Casimir bounds for spins 1 and 5/2 on a 9-site fragment of the simple cubic lattice

Sites 1, 3, 4, 9 have spin s = 1; sites 2, 5, 6, 7, 8 have spin s = 5/2. H = Σ J Sᵢ·Sⱼ over 11 bonds:
J = 3 on 1–2, 3–7, 6–9, 8–9
J = 2 on 1–4, 2–6, 3–4, 4–5, 7–8
J = 1 on 4–6, 4–8
Bound E₀, the lowest of its 629,856 energies, by splitting H into solvable pieces.

Bounds are rounded outwards (lower ones down, upper ones up). Gaps, the slack and its shares come from the printed numbers.

If H is a sum of pieces, E₀ is at least the sum of their lowest eigenvalues. S(A) sums the spins on the sites A, so S(A)² = Σ s(s+1) + 2Σ Sᵢ·Sⱼ. Two such spins of sizes a and b, coupled to c (written a ⊗ b → c), have S(A)·S(B) = [c(c+1) − a(a+1) − b(b+1)]/2. Images are under (1 3)(2 7)(6 8).

Minimizing each bond, E₀ ≥ −4×3×1×(5/2 + 1) − 2×2×1×(1 + 1) − 2×2×(5/2)×(5/2 + 1) − 2×1×(5/2 + 1) − 2×1×(5/2 + 1) = −99. That would need S₄·S(1,3,5,6,8) = −2×2 − 3×3.5 = −14.5, below its minimum −10.5.

A star is a site with some of its neighbours. A linear program shares the couplings among stars:
  S₄·S(1,3,5,6) ≥ −1×(7 + 1) = −8; likewise S₄·S(1,3,5,8)
  2 S₂·S(1,6) ≥ −2×(5/2)×(7/2 + 1) = −22.5; likewise S₇·S(3,8)
  3 S₉·S(6,8) ≥ −3×1×(5 + 1) = −18
  S₁·S₂ ≥ −1×(5/2 + 1) = −3.5; likewise S₃·S₇
Pairs in several pieces get their full J: 2 + 1 = 3 on 1–2; 2×1 = 2 on 1–4, 4–5 (and pairs equivalent by symmetry). So E₀ ≥ −2×8 − 2×22.5 − 18 − 2×3.5 = −86. Bicliques such as S(1,6)·S(2,4) gain nothing.

Any state's mean energy bounds E₀ from above. A collinear state with 2, 4, 7, 9 down satisfies every bond and gives −2×12.5 − 4×7.5 − 5 − 2×2.5 − 2×2 = −69. In a coupled state Sᵢ acts as gᵢS(A) (projection theorem), with g = 1 at first. Joining A to B adds the energy K times the product S(A)·S(B), where K = Σ J gᵢgⱼ over the bonds between them:
  Align S(1,6) to 7/2: g = 2/7 for s = 1 and 5/7 for s = 5/2.
  Align S(3,8) to 7/2: g = 2/7 for s = 1 and 5/7 for s = 5/2.
  S(1,6) with S₂, 7/2 ⊗ 5/2 → 1: product (2 − 15.75 − 8.75)/2 = −11.25, K = 3×(2/7) + 2×(5/7) = 16/7, energy −180/7; g scales by (15.75 − 11.25)/2 = 9/4 and −5/4.
  S(3,8) with S₇, 7/2 ⊗ 5/2 → 1: product (2 − 15.75 − 8.75)/2 = −11.25, K = 3×(2/7) + 2×(5/7) = 16/7, energy −180/7; g scales by (15.75 − 11.25)/2 = 9/4 and −5/4.
  S(1,2,6) with S(3,7,8), 1 ⊗ 1 → 2: product (6 − 2 − 2)/2 = 1, K = 0, energy 0; g scales by 1/2 and 1/2.
  S(1,2,3,6,7,8) with S₉, 2 ⊗ 1 → 1: product (2 − 6 − 2)/2 = −3, K = 2×3×(45/56) = 135/28, energy −405/28; g scales by (6 − 3)/2 = 3/2 and −1/2.
  S(1,2,3,6,7,8,9) with S₅, 1 ⊗ 5/2 → 7/2: product (15.75 − 2 − 8.75)/2 = 2.5, K = 0, energy 0; g scales by (2 + 2.5)/15.75 = 2/7 and 5/7.
  S(1,2,3,5…9) with S₄, 7/2 ⊗ 1 → 5/2: product (8.75 − 15.75 − 2)/2 = −4.5, K = 2×2×(27/196) + 2×(5/7) + 2×1×(135/392) = 523/196, energy −4707/392.
So E₀ ≤ −2×180/7 − 405/28 − 4707/392 < −77.900, with S = 5/2.

method | certified E₀ | relative gap to −82.163
11 bonds | ≥ −99.000 | 20%
+ 39 stars | ≥ −86.000 | 4.7%
+ 3 bicliques | ≥ −86.000 | 4.7%
+ mixtures of S(A)², S(B)², S(A)·S(B) (0.2 s) | ≥ −86.000 | 4.7%
SDP, ⟨O†O⟩ ≥ 0 for O linear in the spins (21 moments, <0.1 s) | ≥ −109.933 | 34%
SDP, O quadratic (372 moments, 0.2 s) | ≥ −82.412 | 0.30%
collinear | ≤ −69.000 | 16%
coupled | ≤ −77.900 | 5.2%
matrix-product state (80 multiplets kept, S = 5/2, 0.8 s) | ≤ −82.163 | 0

Uncertified ⟨Sᵢ·Sⱼ⟩, averaged over images, in the matrix-product state (coupled state in brackets): −3.29 (−3.21) on 1–2, −1.00 (−0.62) on 1–4, −7.62 (−8.04) on 2–6, −2.92 (−3.21) on 4–5, −2.42 (−1.55) on 4–6, −2.89 (−2.41) on 6–9. The last split's slack, −82.163 + 86 = 3.837, divides among its pieces by how far their means in that state (from unrounded correlations) exceed their minima:
piece | mean | minimum | share with images
2 S₂·S(1,6) | −21.81 | −22.5 | 36%
S₄·S(1,3,5,6) | −7.33 | −8 | 35%
3 S₉·S(6,8) | −17.32 | −18 | 18%
S₁·S₂ | −3.285 | −3.5 | 11%